How a Zeeman field on B2 polarizes the rest of 1,2-azaborine

1,2-Azaborine, C₄H₆BN, is the planar ring NH–BH–CH–CH–CH–CH, numbered 1 to 6 in that order. The ring atoms lie on a circle in the yz plane, with z pointing from its centre to N1 and numbers increasing from +z towards +y, and outside bonds are radial. It has N1–B2 = 1.44, B2–C3 = 1.52, C3–C4 = 1.38, C4–C5 = 1.42, C5–C6 = 1.37, C6–N1 = 1.36, N–H = 1.01, B–H = 1.19 and C–H = 1.09 Å. Ĥ is the Coulomb Hamiltonian of 6 π electrons (36 more are frozen) in 6 orbitals: π₁² π₂² π₃² of Hartree–Fock (RHF) in cc-pVDZ, and the 3 virtual π combinations closest to the STO-3G space. Its rounded integrals define a finite-basis problem, not the continuum one. Energies are in Eh, with totals counted from E(RHF) = −234.153 Eh. The Fock levels are π₁ −0.533 (47% on N1), π₂ −0.390 (36% on C4), π₃ −0.299 (30% on C3), π₄ 0.212 (30% on C4), π₅ 0.279 (42% on B2) and π₆ 0.458. Percentages are uncertified weights of orbitals on atoms and, below, of vectors in excitations i → a of the RHF determinant (only the largest are listed).

ψ is the lowest of 175 ¹A′ states (in Cs), with energy E₀. Let O_b be the π spin S_z on atom b, in Löwdin-orthogonalized projections of the valence STO-3G functions. Adding −εO_a to Ĥ, where a is B2, changes ⟨O_b⟩ by εR_b to first order. Bound R_b, first when b is C4. Bounds are rounded outwards. Widths are taken from the printed bounds; other table entries, intermediate steps and diagnostics use unrounded values.

As an exception, the self-response's ratio to the uncoupled one comes from the printed numbers. Its range is rounded outwards.

R_b = 2⟨f|K⁻¹|g⟩, where K = Ĥ − E₀, and f and g are O_aψ and O_bψ, both triplets. An untimed diagonalization, then verified, supplies ψ and the gap in K ⪰ Δ for each symmetry in which f has a part:
symmetry | states | lowest state | Δ | f consists of | ‖f‖ | ‖g‖ | ⟨f, g⟩
³A′ | 189 | 66% π₃ → π₄ | 0.190 | 34% π₃ → π₅ and 18% π₃ → π₆ | 0.32 | 0.3965 | −0.0015

For any x and y, with residuals r = f − Kx and s = g − Ky, J = ⟨f, y⟩ + ⟨x, s⟩ is off by ⟨r|K⁻¹|s⟩. As ‖2K⁻¹ − 1/Δ‖ ≤ 1/Δ, R_b lies in 2J + (⟨r, s⟩ ± ‖r‖‖s‖)/Δ (Barnsley–Robinson). With x = y = 0 this is (−0.001494 ± 0.3200×0.3965)/0.190 ≈ [−0.68, 0.66]. Taking x = f/ω, with f's mean excitation energy ω = 0.347, and y likewise, gives −0.0150 + (0.002588 ± 0.1102×0.1638)/0.190 ≈ [−0.10, 0.10]. Later rows make J stationary in larger spaces: the span of O_cψ over all atoms c, or excitations of the determinant. Widths are relative to the uncertified R_b = −0.0113.
x and y | dimension | ms | 2J | centre shift | ± | R_b | relative width | R_a
x = y = 0 | 0 | 1 | 0 | −0.008 | 0.668 | [−0.68, 0.66] | 11900% | [0.00, 1.08]
x ∝ f, y ∝ g | 1 | 1 | −0.015 | 0.014 | 0.095 | [−0.10, 0.10] | 1770% | [0.58, 0.72]
span of all O_cψ | 5 | 2 | −0.029 | 0.026 | 0.083 | [−0.09, 0.09] | 1590% | [0.59, 0.72]
singles | 9 | 2 | −0.014 | 0.013 | 0.403 | [−0.41, 0.41] | 7260% | [0.50, 1.14]
up to doubles | 54 | 2 | −0.029 | 0.039 | 0.337 | [−0.33, 0.35] | 6020% | [0.55, 1.06]
up to triples | 135 | 2 | −0.0118 | 0.0029 | 0.019 | [−0.028, 0.011] | 345% | [0.636, 0.674]
up to quadruples | 180 | 3 | −0.012 | 0.0039 | 0.0081 | [−0.017, 0.001] | 159% | [0.639, 0.656]

The 5 vectors made from the correlated ψ give an interval 3.8 times narrower than the 54 excitations of the determinant.

For all atoms, beside the uncertified sum over uncoupled RHF orbitals:
b | bonds from B2 | ⟨f, g⟩ | uncoupled | x ∝ f, y ∝ g | span of all O_cψ | up to quadruples | first of all the trial spaces to fix the sign
B2 | 0 | 0.1024 | 0.259 | [0.58, 0.72] | [0.59, 0.72] | [0.639, 0.656] | x ∝ f, y ∝ g
N1 | 1 | −0.0603 | −0.116 | [−0.46, −0.33] | [−0.46, −0.34] | [−0.399, −0.382] | x ∝ f, y ∝ g
C3 | 1 | −0.0344 | −0.067 | [−0.29, −0.08] | [−0.27, −0.08] | [−0.179, −0.161] | x ∝ f, y ∝ g
C4 | 2 | −0.0015 | −0.030 | [−0.10, 0.10] | [−0.09, 0.09] | [−0.017, 0.001] | never
C6 | 2 | 0.0062 | −0.003 | [−0.01, 0.21] | [0.01, 0.20] | [0.089, 0.106] | span of all O_cψ
C5 | 3 | −0.0123 | −0.042 | [−0.27, −0.08] | [−0.27, −0.10] | [−0.185, −0.167] | x ∝ f, y ∝ g

The uncoupled estimate has the wrong sign at C6. By the best bounds on R_a, the self-response is 2.46 to 2.54 times the uncoupled one.